Finite-size gap criteria for a qutrit chain with a matrix-product ground state

On an infinite chain with the states |0⟩, |1⟩, |2⟩, Ω has amplitudes ⋯A(s₁)A(s₂)⋯, where
A(0) = [[1,0], [1,−1]]
A(1) = [[1,0], [−1,0]]
A(2) = [[0,1], [0,0]]
In H = Σhᵢ, each h projects 2 adjacent sites on the kernel of their density matrix in Ω. Bound the bulk gap Δ.

All bounds are rounded outwards (lower ones down, upper ones up). The percentage width comes from the printed bounds, as does the percentage after “at least”, which is rounded down.

The entries of A(s₁)A(s₂) give the 2-site states that occur in Ω:
(1,1): |00⟩ + |01⟩ + |10⟩ + |11⟩ + |20⟩ − |21⟩
(1,2): |02⟩ + |12⟩ − |20⟩
(2,1): 2|01⟩ − |10⟩ − |11⟩
(2,2): |00⟩ + |02⟩ − |12⟩
They span 4 of 9 dimensions. Products of length 2 span all 2×2 matrices and 3 sites have exactly 4 zero-energy states. So on any longer stretch those differ only by their end indices, and Ω is the infinite chain's only one. The range of h is the orthogonal complement, spanned by these orthogonal vectors (squared norms in brackets):
φ₁ = |22⟩ (1)
φ₂ = |10⟩ − |11⟩ (2); φ₃ = |00⟩ − |02⟩ − |20⟩ (3); φ₄ = |00⟩ − |01⟩ − |10⟩ − |11⟩ + |12⟩ + |20⟩ − |21⟩ (7); φ₅ = 6|00⟩ + |01⟩ + |10⟩ + |11⟩ + 6|12⟩ + 6|20⟩ + 15|21⟩ (336)

H² is H plus anticommutators, and only those of overlapping terms can be negative. Projectors obey {h₁,h₂} ≥ −c(h₁ + h₂), where c² is the largest eigenvalue x < 1 of h₁h₂. Its distinct blocks with such an x above 0:
On the 26 states connected to |000⟩ h₁ and h₂ have ranks 14 and 14; x = 0.3345
So c ≤ 0.579: H² ≥ (1 − 2c)H has coefficient −0.158 and fails.

Finite-size criteria. Let εₘ be the least nonzero level of m consecutive terms. Here ε₅ ≥ 0.3248, so for weights wⱼ the translates of (Σwⱼhⱼ)² sum to at least ε₅(Σwⱼ)²H/5, by Cauchy–Schwarz. That sum counts the products of terms n apart with weight qₙ = Σwⱼwⱼ₊ₙ. Compared with q₁H², it lacks only products of commuting terms, which are ≥ 0, and h² = h bounds its excess.
Knabe's flat weights: w = (1, 1, 1, 1, 1), q = (5, 4, 3, 2, 1), so 4H² + H ≥ (5²/5)·0.3248H, and Δ ≥ 0.156.
Gosset and Mozgunov's j(m + 1 − j): w = (5, 8, 9, 8, 5), q = (259, 224, 154, 80, 25), so 224H² + 35H ≥ (35²/5)·0.3248H, and Δ ≥ 0.199.

The transfer map E(X) = ΣA(s)XA(s)ᵀ is [[2,0,0,1], [0,−1,0,0], [0,0,−1,0], [2,−1,−1,1]] on X₁₁,X₁₂,X₂₁,X₂₂. From (x + 1)²x(x − 3) = 0 its top eigenvalue is λ = 3, with left eigenvector L = [[8,−1], [−1,4]] and right R = diag(1, 1). The next in modulus is −1, so the correlation length is 0.910.

Upper bound. Superpose, with phases zˣ = e^(ikx), the states in which site x has B in place of A, where B(0) = e₁₂ − 3e₂₁, B(1) = 2e₁₁, B(2) = 3e₁₁ + e₁₂ in matrix units eᵢⱼ. A term of H feels only the copies with B under it, and each φ contributes:
φ | N = ⟨φ|BA + zAB⟩ | tr(N†LNR)/‖φ‖²
φ₁ | 3e₁₂ | 72
φ₂ | −2ze₁₁ + ze₁₂ + 2ze₂₁ − ze₂₂ | 35
φ₃ | −3e₁₁ − 3e₂₁ + 3e₂₂ | 42
φ₄ | −4ze₁₁ + ze₁₂ + ze₂₂ | 138/7
φ₅ | (63+4z)e₁₁ + 13ze₁₂ − 21e₂₁ − ze₂₂ | 4709/42 + (25/2) cos k
The sum 1685/6 + (25/2) cos k, over λ²tr(LR) = 108, is the energy per site: 805/324 at k = π. Less their component 1/2 along Ω, copies 0,1,2,3 sites apart overlap by 49/12, −13/9, 13/27, −13/81, and the Fourier sum of all overlaps is the squared norm per site, 101/12. So Δ ≤ 0.296. The single mode Σₓe^(ikx)(Oₓ − ⟨O⟩)Ω with O = |0⟩⟨2| and k = π gives 31/44. Optimizing B on 1, 2, 3, 4, 5 sites (8, 24, 72, 216, 648 parameters, 3 s) gives Δ ≤ 0.288, 0.2782, 0.2780, 0.2779, 0.2779 at k = π.

The lower bounds from each length follow. A semidefinite program also finds a γ for which H² − γH splits into positive m-term pieces and positive distant products, so Δ ≥ γ.
m | largest matrix | εₘ ≥ | Knabe | Gosset–Mozgunov | unknowns in the program | γ | seconds
2 | 26 | 0.4216 | none | none | 11 | 0.00375 | 0.03
3 | 80 | 0.3712 | 0.0568 | 0.0988 | 254 | 0.261 | 0.1
4 | 242 | 0.3421 | 0.1228 | 0.169 | 2927 | 0.2768 | 8
5 | 728 | 0.3248 | 0.156 | 0.199 | – | not run | 0.4

So 0.2768 ≤ Δ ≤ 0.2779, a width of 0.40% of the upper bound. The level ε₅ exceeds Δ by at least 16%.

Multiplying A(1) by t and rebuilding h gives these brackets, from γ on 3 terms and B on 4 sites:
t | correlation length | Δ
1/3 | 4.24 | 0 to 0.0146
1/2 | 2.40 | 0.0217 to 0.0498
1 | 0.910 | 0.261 to 0.278
2 | 0.551 | 0.519 to 0.525
3 | 0.449 | 0.579 to 0.582